Entropy of multiple bonds with restricted valence on the square lattice

Each edge of the infinite square lattice has a bond order from 0 to 2, and the four orders at a vertex must sum to 0 or 2. All such assignments have weight 1. Bound κ = lim Z^(1/N), where Z sums these weights on a rectangle of N vertices, with the outgoing edges free. The entropy per vertex is ln κ.

Bounds are rounded outwards (lower ones down, upper ones up), and the gaps between them come from the printed numbers.

Let λₙ and μₙ be the growth factors of Z per row on an open strip and on a cylinder, with rows of n vertices. Building Z column by column instead uses a matrix S that is symmetric, because the weights are mirror symmetric. Rayleigh's principle for S, with half of a strip as trial vector, gives κ^(n−m) ≥ λₙ/λₘ for even m < n, and tr Sⁿ gives κⁿ ≤ μₙ for even n (Calkin–Wilf).

Each growth factor is the top eigenvalue of a transfer matrix T, in which a row stands for the n edges that lead to the next. Rows equivalent under spatial symmetry form one class. Entry (i, j) sums the weights of all rows of class j that can follow one of class i. Rows that are forbidden, or that nothing can follow, are left out.

With no vertices a row is one free edge, so λ₀ = 3.
Strip of 1, on 0, 1, 2: T = [4 2 1; 2 1 0; 1 0 0] has the characteristic factor x³ − 5x² − x + 1, so λ₁ ≈ 5.1563.
Strip of 2, on 00, 01, 02, 11, 12, 22: T = [6 6 4 2 2 1; 3 4 1 1 1 0; 2 1 1 0 0 0; 2 2 0 1 0 0; 1 1 0 0 0 0; 1 0 0 0 0 0] maps (44, 23, 11, 13, 6, 4) to (488, 254, 122, 147, 67, 44), so 44/4 ≤ λ₂ ≤ 147/13. Numerically, λ₂ ≈ 11.088.
Cylinder of 2, joined both ways round, on 00, 01, 02, 11, 12, 22: T = [4 0 2 2 0 1; 0 3 0 0 1 0; 1 0 1 0 0 0; 2 0 0 1 0 0; 0 1 0 0 0 0; 1 0 0 0 0 0] has the characteristic factor x³ − 5x² − 3x + 1, so μ₂ ≈ 5.5114.
Strip of 3, on 000, 001, 002, 010, 011, 012, 020, 021, 022, 101, 102, 111, 112, 121, 122, 202, 212, 222: T = [9 8 6 4 6 2 4 4 4 2 2 2 2 1 2 1 0 1; 4 5 1 3 3 1 2 3 1 1 1 1 0 1 1 0 0 0; 3 1 1 1 1 0 2 1 1 0 0 0 0 0 0 0 0 0; 4 6 2 4 4 4 0 0 0 2 2 1 2 0 0 0 1 0; 3 3 1 2 3 1 0 0 0 1 0 1 1 0 0 0 0 0; 1 1 0 2 1 1 0 0 0 0 0 0 0 0 0 0 0 0; 4 4 4 0 0 0 0 0 0 1 2 0 0 0 0 1 0 0; 2 3 1 0 0 0 0 0 0 1 1 0 0 0 0 0 0 0; 2 1 1 0 0 0 0 0 0 0 0 0 0 0 0 0 0 0; 2 2 0 2 2 0 1 2 0 1 0 0 0 1 0 0 0 0; 1 1 0 1 0 0 1 1 0 0 0 0 0 0 0 0 0 0; 2 2 0 1 2 0 0 0 0 0 0 1 0 0 0 0 0 0; 1 0 0 1 1 0 0 0 0 0 0 0 0 0 0 0 0 0; 1 2 0 0 0 0 0 0 0 1 0 0 0 0 0 0 0 0; 1 1 0 0 0 0 0 0 0 0 0 0 0 0 0 0 0 0; 1 0 0 0 0 0 1 0 0 0 0 0 0 0 0 0 0 0; 0 0 0 1 0 0 0 0 0 0 0 0 0 0 0 0 0 0; 1 0 0 0 0 0 0 0 0 0 0 0 0 0 0 0 0 0] maps (209, 105, 51, 115, 68, 28, 68, 37, 25, 53, 23, 40, 17, 21, 14, 12, 5, 9) to (4807, 2412, 1164, 2643, 1565, 640, 1571, 860, 574, 1210, 534, 919, 392, 472, 314, 277, 115, 209), so 314/14 ≤ λ₃ ≤ 860/37. Numerically, λ₃ ≈ 22.987.
Cylinder of 3, on 000, 001, 002, 011, 012, 022, 111, 112, 122, 222: T = [5 0 6 6 0 3 0 3 0 1; 0 6 0 0 4 0 1 0 1 0; 2 0 2 1 0 1 0 0 0 0; 2 0 1 3 0 0 0 1 0 0; 0 2 0 0 1 0 0 0 0 0; 1 0 1 0 0 0 0 0 0 0; 0 3 0 0 0 0 1 0 0 0; 1 0 0 1 0 0 0 0 0 0; 0 1 0 0 0 0 0 0 0 0; 1 0 0 0 0 0 0 0 0 0] has the characteristic factor x⁶ − 10x⁵ − 3x⁴ + 37x³ + 9x² − 7x − 1, so μ₃ ≈ 9.9178.

Each eigenvalue lies between a Rayleigh quotient and the largest ratio (Tv)ᵢ/vᵢ of a positive vector (Collatz–Wielandt), and what follows uses those enclosures unrounded, or the exact values. The table skips some odd n, takes the best m, and gives the least gap so far in ln κ over the entropy, Δ ≈ 0.736 per vertex.
n | m | κ ≥ | κ ≤ | gap/Δ | time
1 | 0 | 1.7187 | – | – | <0.01 s
2 | 0 | 1.9225 | 2.3477 | 27% | <0.01 s
3 | 2 | 2.0730 | – | 17% | <0.01 s
4 | 2 | 2.0797 | 2.1228 | 2.8% | <0.01 s
5 | 4 | 2.0848 | – | 2.5% | <0.01 s
6 | 4 | 2.0851 | 2.0983 | 0.86% | 0.01 s
8 | 6 | 2.0855 | 2.0916 | 0.40% | 0.07 s
10 | 8 | 2.0856 | 2.0889 | 0.21% | 0.8 s
12 | 10 | 2.0857 | 2.0876 | 0.12% | 14 s

Parity matters here: λ₂/λ₁ = 2.150 exceeds κ.

Altogether 0.73510 ≤ ln κ ≤ 0.73602. With activities exp(∓0.1/2) for state 2, μ₁₂ gives κ ≤ 2.0704 and κ ≤ 2.1063. By convexity, with κ ≥ 2.0857, its share ρ of the edges obeys 0.073 ≤ ρ ≤ 0.099.